The ground-state spin of Fe₈ as a sulfide-bridged doubly bridged double cubane

Sites 1, 2, 5, 6, 7 are Fe³⁺ (s = 5/2); sites 3, 4, 8 are Fe²⁺ (s = 2). H = Σ J Sᵢ·Sⱼ over 14 bonds (model values, cm⁻¹):
J = 400 on 1–2, 5–6, 5–7, 6–7
J = 250 on 3–6, 4–5
J = 150 on 1–3, 1–4, 2–3, 2–4, 5–8, 6–8, 7–8
J = 100 on 3–4
Without diagonalizing, which total spin from 1/2 to 37/2 has the least energy E(S)? M is the total Sᶻ.

Bounds are rounded outwards (lower ones down, upper ones up). Differences and the percentage come from the printed bounds.

Lieb–Mattis fails on the loop 1–2–3–1, with its 3 antiferromagnetic bonds. A best collinear state turns 2, 3, 5, 7 down and frustrates 1–4, 2–3, 5–7, 6–8, for an energy −18150 + 2×4750 = −8650 and |M| = 1/2.

S(A) sums the spins on the sites A, and a ⊗ b → c gives the sizes of two spins and of their sum. In a coupled state Sᵢ acts as gᵢS(A) (projection theorem), with g = 1 at first. Joining A to B adds the energy K times the product S(A)·S(B), where K = Σ J gᵢgⱼ over the bonds between them:
  Align S(3,5) to 9/2: g = 4/9 for s = 2 and 5/9 for s = 5/2.
  S₁ with S₂, 5/2 ⊗ 5/2 → 0: product (0 − 8.75 − 8.75)/2 = −8.75, K = 400, energy −3500.
  S(3,5) with S₄, 9/2 ⊗ 2 → 5/2: product (8.75 − 24.75 − 6)/2 = −11, K = 100×(4/9) + 250×(5/9) = 550/3, energy −6050/3; g scales by (24.75 − 11)/8.75 = 11/7 and −4/7.
  S(3,4,5) with S₆, 5/2 ⊗ 5/2 → 1: product (2 − 8.75 − 8.75)/2 = −7.75, K = 250×(44/63) + 400×(55/63) = 11000/21, energy −85250/21; g scales by 1/2 and 1/2.
  S(3,4,5,6) with S₇, 1 ⊗ 5/2 → 3/2: product (3.75 − 2 − 8.75)/2 = −3.5, K = 400×(55/126) + 400×(1/2) = 23600/63, energy −11800/9; g scales by (2 − 3.5)/3.75 = −2/5 and 7/5.
  S(3…7) with S₈, 3/2 ⊗ 2 → 1/2: product (0.75 − 3.75 − 6)/2 = −4.5, K = 150×(−11/63) + 150×(−1/5) + 150×(7/5) = 3230/21, energy −4845/7.
So min E ≤ −3500 − 6050/3 − 85250/21 − 11800/9 − 4845/7 = −104215/9, with S = 1/2 carried by S(3…8). A matrix-product state certifies E(1/2) ≤ −11844. Any sector with a lower bound above that is out.

Split H − 900M into solvable pieces, whose minima add up to a lower bound. M′ is a piece's own M:
  200 S₁·S₂ − 200M′ is least at 5/2 ⊗ 5/2 → 0: 200×(−8.75) − 200×0 = −1750
  250 S₃·S₆ − 350M′ is least at 2 ⊗ 5/2 → 1/2: 250×(−7) − 350×(1/2) = −1925; likewise S₄·S₅
  25 S(1,2,3)² − 150M′ is least at spin 2: 25×6 − 150×2 = −150; likewise S(1,2,4)²
  125 S(5,6,7)² − 25M′ is least at spin 1/2: 125×0.75 − 25×(1/2) = 81.25
  50 S(1,2,3,4)² − 400M′ is least at spin 3: 50×12 − 400×3 = −600
  75 S(5,6,7,8)² − 525M′ is least at spin 5/2: 75×8.75 − 525×(5/2) = −656.25
Bonds in several pieces get their full J: 200 + 100 + 2×50 = 400 on 1–2; 100 + 50 = 150 on 1–3; 250 + 150 = 400 on 5–6, 5–7 (and bonds equivalent by symmetry). The pieces' fields total 400 + 200 + 2×150 = 900 on 1, 2; 400 + 350 + 150 = 900 on 3, 4; 525 + 350 + 25 = 900 on 5, 6; 525 + 25 = 550 on 7; 525 on 8. The field missing on single spins costs at most 350×(5/2) + 375×2 = 1625. Subtract the squares' s(s+1) terms, 8350. The sum is −1750 − 2×1925 − 2×150 + 81.25 − 600 − 656.25 − 1625 − 8350 = −17050, so at M = S, E(S) ≥ −17050 + 900S. That reaches −11844 at S ≈ 5.78, and excludes S ≥ 13/2.

A moment bound minimizes ⟨H⟩ requiring only ⟨O†O⟩ ≥ 0 for spin polynomials O of a given degree (at degree 3, scalars and vectors on connected sites), and that S² acts as S(S+1) in the moments used. Optimality adds two facts about a sector's lowest state: ⟨[H, Sᵢ·Sⱼ×Sₖ]⟩ = 0, and ⟨[O, [H, O]]⟩ ≥ 0 for O = Σ c Sᵢ·Sⱼ. Certified bounds on E(S) (costs are for S = 1/2), with a dash where one wasn't run:
S | multiplets | degree 1 (14 moments, <0.1 s) ≥ | degree 2 (168, <0.1 s) ≥ | + optimality (168, 0.1 s) ≥ | + degree 3 (790, 0.6 s) ≥ | trial ≤
1/2 | 3645 | −13092 | −11917 | −11896 | −11847 | −11844
3/2 | 6840 | −13060 | −11885 | −11858 | −11786 | −11760
5/2 | 9225 | −13005 | −11813 | – | – | –
7/2 | 10,590 | −12923 | −11694 | – | – | –
9/2 | 10,900 | −12681 | −11360 | – | – | –
11/2 | 10,285 | −12224 | −10726 | – | – | –
The spins not listed are already excluded.

Degree 1 removes none; degree 2 removes S = 5/2 to 11/2; optimality removes none; degree 3 removes S = 3/2. E(1/2) is enclosed to 3 cm⁻¹ (0.025% of 11844). So the ground state has S = 1/2, as the collinear state suggests. The lowest level of another spin lies between −11813 + 11844 = 31 and −11760 + 11847 = 87 cm⁻¹ higher.

Uncertified, symmetrized ⟨Sᵢ·Sⱼ⟩ at S = 1/2 in the last relaxation (trial state in brackets), for one bond of each symmetry class: −8.75 (−8.75) on 1–2, −0.002 (0.00) on 1–3, −4.52 (−4.53) on 3–4, −5.98 (−5.98) on 3–6, −5.52 (−5.52) on 5–6, −2.80 (−2.80) on 5–7, 1.49 (1.48) on 5–8, −5.99 (−5.98) on 7–8.